Levels of a spiked oscillator, bounded by its classical partition function

In the continuum in three dimensions, H = −∇² + V(r) (ħ = 1, mass ½), with V(r) = r² + 100/r^(3/2). Bound the lowest level E for ℓ = 0, 1, 2, 6, 7, 8 and 10, from integrals of the Boltzmann factor e^(−tV). Errors, in brackets, are relative to the kinetic energy.

Bounds are rounded outwards (lower ones down, upper ones up). Errors come from the printed numbers, unless stated otherwise.

Dividing out r^ℓ makes each of these levels a ground state in D = 3 + 2ℓ dimensions. There the classical partition function is Z = cJ/t^(D/2), with J = ∫r^(D−1) e^(−tV) dr and c = 2^(1−D)/Γ(D/2). Golden–Thompson gives e^(−tE) ≤ Z for every t (Symanzik's bound). One can instead bound the kinetic energy by the density's entropy (log-Sobolev), and then use Gibbs' variational principle. That raises the bound to E ≥ (D ln(e/2) − ln Z)/t, which is exact for an oscillator. For comparison, Hardy's inequality gives E ≥ min[V + 0.25(D − 2)²/r²]. From above, ψ = e^(−tV/2) has the energy ⟨V⟩ + 0.25t²⟨V′²⟩, where V′ = 2r − 150/r^(5/2). Integrals are enclosed in interval arithmetic, and errors are measured from the middle of a validated node count's interval.

For ℓ = 0, D = 3, c = 1/(2√π) and 29.3969 < E < 29.3970, with a kinetic energy near 0.955.
- Hardy's inequality gives the minimum of V + 0.25/r², at r ≈ 3.4, so E ≥ 27.528 (196%).
- Symanzik, at t = 4.9: J ≈ 1.482×10⁻⁵⁸ and ln Z ≈ −136.806, so E ≥ 27.91 (156%).
- Log-Sobolev, at t = 3.1: J ≈ 5.960×10⁻³⁷, so tE is at least about 0.921 + 86.373, and E ≥ 28.15 (131%). Numerically, Gibbs' step causes 39% of the unrounded error.
- The trial state, at t = 0.6: ⟨V⟩ ≈ 28.4467 and ⟨V′²⟩ ≈ 11.5566, so E ≤ 29.487 (9.4%).

The log-Sobolev bound in the other sectors:
ℓ | c | t | J | ln Z | lower
1 | 1/(12√π) | 3.1 | 7.233×10⁻³⁶ | −86.800 | 28.49 (95%)
2 | 1/(120√π) | 2.7 | 5.808×10⁻³⁰ | −76.155 | 29.00 (62%)
6 | 1/(17297280√π) | 1.8 | 1.427×10⁻¹⁴ | −53.527 | 32.29 (11%)
7 | 1/(518918400√π) | 1.7 | 3.499×10⁻¹² | −51.529 | 33.37 (7.5%)
8 | 1/(17643225600√π) | 1.6 | 9.110×10⁻¹⁰ | −49.447 | 34.54 (5.3%)
10 | 1/(28158588057600√π) | 1.5 | 4.169×10⁻⁶ | −48.592 | 37.09 (2.9%)

The other two lower bounds, the trial state's upper bound, and the true level with its uncertified kinetic energy:
ℓ | Hardy | Symanzik | trial state | E between | ⟨T⟩
1 | 27.69 (166%) | 28.10 (130%) | 29.78 (19%) | 29.567 and 29.568 | 1.13
2 | 28.03 (128%) | 28.38 (104%) | 30.24 (23%) | 29.905 and 29.906 | 1.46
6 | 30.82 (47%) | 30.30 (60%) | 33.26 (13%) | 32.726 and 32.727 | 4.07
7 | 31.83 (39%) | 30.94 (57%) | 34.26 (11%) | 33.738 and 33.739 | 4.94
8 | 32.93 (33%) | 31.64 (55%) | 35.34 (8.4%) | 34.848 and 34.849 | 5.86
10 | 35.38 (25%) | 33.21 (53%) | 37.74 (5.4%) | 37.315 and 37.316 | 7.82

Hardy beats Symanzik for ℓ = 6, 7, 8 and 10, but never beats log-Sobolev here.